Ground-state bootstrap of a Kerr oscillator with four-photon driving

A bosonic mode a has, with no cut-off on the number of quanta,
  H = 0.25a†³a³ − 0.5a†²a² + a†a − 0.1(a†⁴ + a⁴) − 0.25(a†²a + a†a²).
Bound its lowest eigenvalue E₀ on both sides.

Bounds, including derived ones, are rounded outwards (lower ones down, upper ones up). Widths and growth factors come from the printed numbers, and keep two significant digits.

Means are taken in a ground state, averaged over complex conjugation, so they are real. The equation of motion is
  [a, H] = 0.75a†²a³ − 0.4a†³ − a†a² − 0.5a†a − 0.25a² + a
For y(m, n) = ⟨a†ᵐaⁿ⟩, stationarity is the recursion
  0.75(m − n) y(m + 2, n + 2) + 0.4n y(m + 3, n − 1) + 0.25(m − n)(3m + 3n − 7) y(m + 1, n + 1) − 0.4m y(m − 1, n + 3) − 0.25(m − 2n) y(m + 1, n) − 0.25(2m − n) y(m, n + 1) + 0.6n(n − 1) y(m + 2, n − 2) + 0.25(m − n)(m² + mn + n² − 5m − 5n + 8) y(m, n) − 0.6m(m − 1) y(m − 2, n + 2) + 0.25n(n − 1) y(m, n − 1) − 0.25m(m − 1) y(m − 1, n) + 0.4n(n − 2)(n − 1) y(m + 1, n − 3) − 0.4m(m − 2)(m − 1) y(m − 3, n + 1) + 0.1n(n − 3)(n − 2)(n − 1) y(m, n − 4) − 0.1m(m − 3)(m − 2)(m − 1) y(m − 4, n) = 0
Some of its first cases, as ⟨[O, H]⟩ = 0, are
  O = a: 0.75⟨a†²a³⟩ − 0.4⟨a³⟩ − ⟨a†a²⟩ − 0.25⟨a²⟩ − 0.5⟨a†a⟩ + ⟨a⟩ = 0
  O = a²: 1.5⟨a†²a⁴⟩ − 1.3⟨a†a³⟩ − 0.5⟨a³⟩ − ⟨a†a²⟩ − 0.2⟨a²⟩ − 0.5⟨a⟩ = 0
  O = a†a²: 0.75⟨a†³a⁴⟩ + 0.4⟨a⁵⟩ − 0.8⟨a†a⁴⟩ + 0.5⟨a†²a³⟩ − 0.75⟨a†²a²⟩ − 1.2⟨a³⟩ − 0.5⟨a†a⟩ = 0
  O = a³: 2.25⟨a†²a⁵⟩ + 1.5⟨a†a⁴⟩ − 1.2⟨a†²a³⟩ − 0.75⟨a⁴⟩ − 1.5⟨a†a³⟩ + 1.5⟨a³⟩ − 3.6⟨a†a²⟩ − 1.5⟨a²⟩ − 2.4⟨a⟩ = 0
No operator lowers the ground energy, so ⟨O†[H, O]⟩ ≥ 0:
  O = a: −0.75⟨a†³a³⟩ + 0.4⟨a⁴⟩ + ⟨a†²a²⟩ + 0.75⟨a†a²⟩ − ⟨a†a⟩ ≥ 0
  O = a†: 0.75⟨a†³a³⟩ − 0.4⟨a⁴⟩ + 1.25⟨a†²a²⟩ − 0.75⟨a†a²⟩ − ⟨a†a⟩ − ⟨a⟩ + 1 ≥ 0
  O = a†a: 1.6⟨a⁴⟩ + 0.25⟨a†a²⟩ ≥ 0
  O = a²: −1.5⟨a†⁴a⁴⟩ + 0.8⟨a†a⁵⟩ + 0.5⟨a†³a³⟩ + 1.5⟨a†²a³⟩ + 1.2⟨a⁴⟩ − ⟨a†²a²⟩ + 0.5⟨a†a²⟩ ≥ 0
  O = a†²: 1.5⟨a†⁴a⁴⟩ − 0.8⟨a†a⁵⟩ + 11.5⟨a†³a³⟩ − 1.5⟨a†²a³⟩ − 2.8⟨a⁴⟩ + 16⟨a†²a²⟩ − 7.5⟨a†a²⟩ + ⟨a†a⟩ − 6⟨a⟩ + 2 ≥ 0

For a short certificate, H equals −0.45 + v†Gv, where the positive pivots of G's Gaussian elimination show that it is a sum of squares:
  v = (a³, a†a², a², a†a, a†², a, a†, 1), G = [0.0516, 0, −0.03466, 0.05093, 0, 0.00333, −0.06874, −0.08583; 0, 0.1984, 0.11002, −0.07536, −0.05093, −0.4525, 0.04291, 0.01134; −0.03466, 0.11002, 0.09581, −0.06186, −0.03126, −0.2589, 0.07, 0.01967; 0.05093, −0.07536, −0.06186, 0.09687, 0.01562, 0.16835, −0.08433, −0.1448; 0, −0.05093, −0.03126, 0.01562, 0.01392, 0.11769, −0.0111, 0.00872; 0.00333, −0.4525, −0.2589, 0.16835, 0.11769, 1.03575, −0.10254, −0.0104; −0.06874, 0.04291, 0.07, −0.08433, −0.0111, −0.10254, 0.1013, 0.11693; −0.08583, 0.01134, 0.01967, −0.1448, 0.00872, −0.0104, 0.11693, 0.32086], pivots ≈ 0.052, 0.20, 0.012, 6.2×10⁻⁴, 5.5×10⁻⁵, 5.3×10⁻⁴, 2.2×10⁻⁴, 0.0029
So E₀ ≥ −0.45.

By themselves, squares O†O with O above degree 3 add nothing, since their leading terms can't cancel. They count in the rows that impose both ⟨O†O⟩ ≥ 0 and ⟨O†[H, O]⟩ ≥ 0. The table has the least and greatest ⟨H⟩ that the constraints allow, for all O up to a degree, from exactly checked semidefinite duals. The width between them is relative to 0.176, the best upper bound's gain over the best coherent state, whose energy is about −0.222.

constraints | free moments | lower | upper | width | seconds
squares only | 15 | −0.412 | none | — | 0.02
both, degree 3 | 19 | −0.411 | 0.559 | 5.5 | 0.05
both, degree 4 | 24 | −0.39828 | 0.030 | 2.4 | 0.1
both, degree 5 | 29 | −0.39785185 | −0.212 | 1.1 | 0.2
both, degree 6 | 34 | −0.397851555 | −0.397840 | 6.6×10⁻⁵ | 0.6
both, degree 7 | 39 | −0.397851555 | −0.397851554 | 5.7×10⁻⁹ | 1

A trial state with 70 oscillator states gives E₀ ≤ −0.397851554. With constraints left out at degree 6, and a looser tolerance that alone can cost up to 2×10⁻⁹, each bound's distance from the opposite end of the best interval, [−0.397851555, −0.397851554], grows by the factor in brackets:

restriction | lower | upper
O above degree 3 only annihilates | −0.4001 (×2.2×10⁶) | −0.011 (×33000)
O above degree 3 has at most one creation operator | −0.397923 (×71000) | −0.121 (×24000)
⟨O†[H, O]⟩ ≥ 0 only to degree 5, stationarity kept | −0.397851556 (×2.0) | −0.39766 (×17)
⟨O†O⟩ only to degree 5 | −0.397851596 (×42) | −0.342 (×4800)

With ⟨H⟩ at most the trial state's energy, the constraints bound other means, beside uncertified values.

mean of | certified at degree 6 | an optimum with squares only
a†a | [2.27300, 2.27301] | 2.42
a†²a² | [4.71272, 4.71273] | 4.98
a† + a | [2.70152, 2.70153] | 2.79
a†² + a² | [3.61311, 3.61312] | 3.78

The best coherent state, rounded to a = 1.4, gives E₀ ≤ −0.218. The ratio ⟨a†²a²⟩/⟨a†a⟩² is in [0.9121, 0.9122], so the number distribution is narrower than Poisson's.